Energy bounds for the spin-3/2 Heisenberg–Ising chain with bonds from the substitution A → ABAB, B → AA

An infinite chain has spins Sₙ of length 3/2 (ħ = 1). A bond of type A adds Sₙ·Sₙ₊₁ to H, and one of type B adds 0.75 SᶻₙSᶻₙ₊₁. The letters are those of the infinite word that A → ABAB, B → AA generates. Bound the ground-state energy per site, e.

Bounds are rounded outwards (lower ones down, upper ones up). Gaps come from the printed bounds.

The word begins ABABAAABABAAABABABABABAB. The letter counts transform by [[2, 2], [2, 0]], with leading eigenvalue 1 + √5, so A and B have frequencies (−1 + √5)/2 and (3 − √5)/2. Counting longer words in the substituted ones gives theirs likewise. Share each term equally among the windows of three spins that hold it. H is the sum of the windows' operators, so e is at least the mean of their lowest levels.

bonds | frequency | operator | lowest level
AA | −2 + √5 | 0.5 S₁·S₂ + 0.5 S₂·S₃ | −3
AB | (3 − √5)/2 | 0.5 S₁·S₂ + 0.375 Sᶻ₂Sᶻ₃ | −2.3460
BA | (3 − √5)/2 | 0.375 Sᶻ₁Sᶻ₂ + 0.5 S₂·S₃ | −2.3460

So e ≥ −2.5004.

On four spins equal shares give −2.4992. Shares may depend on the word, if they still add up along the chain. These optimized and rounded ones do better:

bonds | frequency | operator | lowest level
AAA | (−2 + √5)/2 | 0.25 S₁·S₂ + 0.5 S₂·S₃ + 0.25 S₃·S₄ | −3
AAB | (−2 + √5)/2 | 0.25 S₁·S₂ + 0.25 S₂·S₃ | −1.5
ABA | (3 − √5)/2 | 0.5 S₁·S₂ + 0.75 Sᶻ₂Sᶻ₃ + 0.5 S₃·S₄ | −4.5185
BAA | (−2 + √5)/2 | 0.25 S₂·S₃ + 0.25 S₃·S₄ | −1.5
BAB | (5 − 2√5)/2 | 0 | 0

So e ≥ −2.4342.

From above, cut the chain into blocks in symmetrized ground states, so that cut bonds average to zero. For example, open blocks have ground energies −3.750 for A, −1.688 for B, −9.181 for AAA, −7.447 for AAB, −7.931 for ABA and −6.162 for BAB. Optimized cuts give e ≤ −1.87499 for blocks of up to 2 spins, −2.104 for 4, −2.180 for 6 and −2.206 for 8. With up to six, the main blocks are ABAAA (40% of the spins), AAABA (30%) and ABABA (22%). After 6 substitutions A and B become blocks of 1344 and 832 spins that tile the chain with the frequencies of A and B. On them, matrix-product states of bond dimension 16 have energies of at most −3187.47 and −1970.13, so the mean energy over the mean length gives e ≤ −2.370.

In the optimized lower bounds below, each window may pass to the next any operator on their common spins, which can beat the shares printed above. A gap is the distance to −2.370, as a fraction of |e| ≈ 2.370.

spins | words | equal shares | gap | optimized | gap | time
3 | 3 | −2.5004 | 5.5% | −2.4342 | 2.7% | 0.3 s
4 | 5 | −2.4992 | 5.5% | −2.405 | 1.5% | 3 s

Hence −2.405 ≤ e ≤ −2.370. The lower bound comes from the optimized windows of four spins in this table, by a separate certificate that is not printed.